A waveguide of width 4 with four bulges

x | 0 | 4 | 5 | 6 | 12 | 14 | 18 | 22 | 25 | 31 | 33 | 36 | 38
ceiling | 4 | 7 | 5 | 5 | 2 | 2 | 3 | −1 | 1 | −3 | 0 | −2 | −1
floor | 0 | 1 | −1 | −2 | −3 | −4 | −3 | −5 | −6 | −7 | −7 | −6 | −5

Two hard walls run straight between these heights, and level beyond them. Bound the eigenvalues λₙ of −∇² below the continuum.

Bounds are rounded outwards (lower ones down, upper ones up), and all levels with the potential V are rounded down. Gaps and percentages come from the printed numbers.

The continuum's edge is π²/16 = 0.6168503. A cross-section of width w costs at least V = π²/w², so the lowest level of −f″ + Vf is a lower bound. Trial states f(x) times the local transverse ground state instead see W = V + (π²(a² + ab + b²)/3 + (a − b)²/4)/w², where a and b are the floor's and ceiling's slopes. So every level of −f″ + Wf is an upper bound (Born–Huang).

x | w | a, b | Ww²
0 to 4 | 4 to 6 | 1/4, 3/4 | 61π²/48 + 1/16 = 12.61
4 to 5 | 6 | −2, −2 | 5π² = 49.35
5 to 6 | 6 to 7 | −1, 0 | 4π²/3 + 1/4 = 13.41
6 to 12 | 7 to 5 | −1/6, −1/2 | 121π²/108 + 1/36 = 11.09
12 to 14 | 5 to 6 | −1/2, 0 | 13π²/12 + 1/16 = 10.75
14 to 18 | 6 | 1/4, 1/4 | 17π²/16 = 10.49
18 to 22 | 6 to 4 | −1/2, −1 | 19π²/12 + 1/16 = 15.69
22 to 25 | 4 to 7 | −1/3, 2/3 | 10π²/9 + 1/4 = 11.22
25 to 31 | 7 to 4 | −1/6, −2/3 | 43π²/36 + 1/16 = 11.85
31 to 33 | 4 to 7 | 0, 3/2 | 7π²/4 + 9/16 = 17.83
33 to 36 | 7 to 4 | 1/3, −2/3 | 10π²/9 + 1/4 = 11.22
36 to 38 | 4 | 1/2, 1/2 | 5π²/4 = 12.34

At the energy edge − κ², the solution that decays on the left starts with f′/f = κ. By Sturm, a level lies lower exactly if f has a node or ends with f′/f < −κ. In unit steps, integrate with each step's least V at κ = 0.58, and with its largest W at κ = 0.48. The integration carries unrounded values.

to x | w there | least V | f′/f | largest W | f′/f
1 | 9/2 | 0.487 | 0.501 | 0.788 | 0.586
2 | 5 | 0.395 | 0.412 | 0.622 | 0.522
3 | 11/2 | 0.326 | 0.325 | 0.504 | 0.423
4 | 6 | 0.274 | 0.241 | 0.417 | 0.319
5 | 6 | 0.274 | 0.189 | 1.371 | 0.861
6 | 7 | 0.201 | 0.090 | 0.372 | 0.454
7 | 20/3 | 0.201 | 0.008 | 0.249 | 0.210
8 | 19/3 | 0.222 | −0.051 | 0.276 | 0.079
9 | 6 | 0.246 | −0.090 | 0.308 | −0.002
10 | 17/3 | 0.274 | −0.106 | 0.345 | −0.044
11 | 16/3 | 0.307 | −0.089 | 0.390 | −0.042
12 | 5 | 0.347 | −0.026 | 0.443 | 0.014
13 | 11/2 | 0.326 | 0.019 | 0.430 | 0.057
14 | 6 | 0.274 | 0.013 | 0.356 | 0.024
15 | 6 | 0.274 | 0.006 | 0.291 | −0.072
16 | 6 | 0.274 | 0.0001 | 0.291 | −0.185
17 | 6 | 0.274 | −0.006 | 0.291 | −0.349
18 | 6 | 0.274 | −0.013 | 0.291 | −0.701
19 | 11/2 | 0.274 | −0.019 | 0.519 | −1.746
20 | 5 | 0.326 | 0.027 | 0.628 | node
21 | 9/2 | 0.395 | 0.133 | 0.775 | –
22 | 4 | 0.487 | 0.291 | 0.981 | –
23 | 5 | 0.395 | 0.313 | 0.701 | –
24 | 6 | 0.274 | 0.234 | 0.449 | –
25 | 7 | 0.201 | 0.123 | 0.312 | –
26 | 13/2 | 0.201 | 0.037 | 0.281 | –
27 | 6 | 0.234 | −0.010 | 0.329 | –
28 | 11/2 | 0.274 | −0.017 | 0.392 | –
29 | 5 | 0.326 | 0.029 | 0.474 | –
30 | 9/2 | 0.395 | 0.135 | 0.585 | –
31 | 4 | 0.487 | 0.292 | 0.741 | –
32 | 11/2 | 0.326 | 0.262 | 1.115 | –
33 | 7 | 0.201 | 0.142 | 0.590 | –
34 | 6 | 0.201 | 0.053 | 0.312 | –
35 | 5 | 0.274 | 0.045 | 0.449 | –
36 | 4 | 0.395 | 0.148 | 0.701 | –
37 | 4 | 0.617 | 0.398 | 0.771 | –
38 | 4 | 0.617 | 0.516 | 0.771 | –

The first ends above −0.58 with no node, so no level is below 0.2804. The second has a node, so λ₁ ≤ 0.3865. These and finer steps give these levels, where with V only the first is a bound:

step | levels with V | with W
1 | 0.2849, 0.3103, 0.3459, 0.3904, 0.4550, 0.5407, 0.6060 | 0.3803, 0.4513, 0.4616
1/4 | 0.2969, 0.3340, 0.3590, 0.4263, 0.4727, 0.5641 | 0.3667, 0.4227, 0.4417, 0.5719
1/32 | 0.3006, 0.3408, 0.3635, 0.4387, 0.4782, 0.5710 | 0.3629, 0.4137, 0.4382, 0.5540, 0.61473

Cutting off a lead 1.5 widths down with a Robin wall of coefficient κ leaves a tail that costs at least its threshold minus κ². So λₙ is at least the smaller of that and the cut region's n-th level, which finite elements bound by Lehmann–Goerisch. The same functions, with tails that decay at the rate κ, give upper bounds. Binding is the edge minus the upper bound.

n | κ | lower | upper | binding/edge | gap/binding
1 | 0.517 | 0.349504 | 0.349507 | 43.3% | 0.0011%
2 | 0.473 | 0.392995 | 0.392998 | 36.3% | 0.0013%
3 | 0.4522 | 0.412288 | 0.412291 | 33.2% | 0.0015%
4 | 0.3396 | 0.501445 | 0.501471 | 18.7% | 0.023%
5 | 0.273 | 0.542281 | 0.542289 | 12.1% | 0.011%

Neumann cuts at x = 0 and 38 leave level 6 at or above 0.6202, so exactly five levels lie below the edge. Of the binding energies of the first five, in steps of 1/32, V gives 118%, 123%, 124%, 154% and 186%, and W gives 95%, 91%, 87%, 54% and 3%. The stepped V also has one spurious level.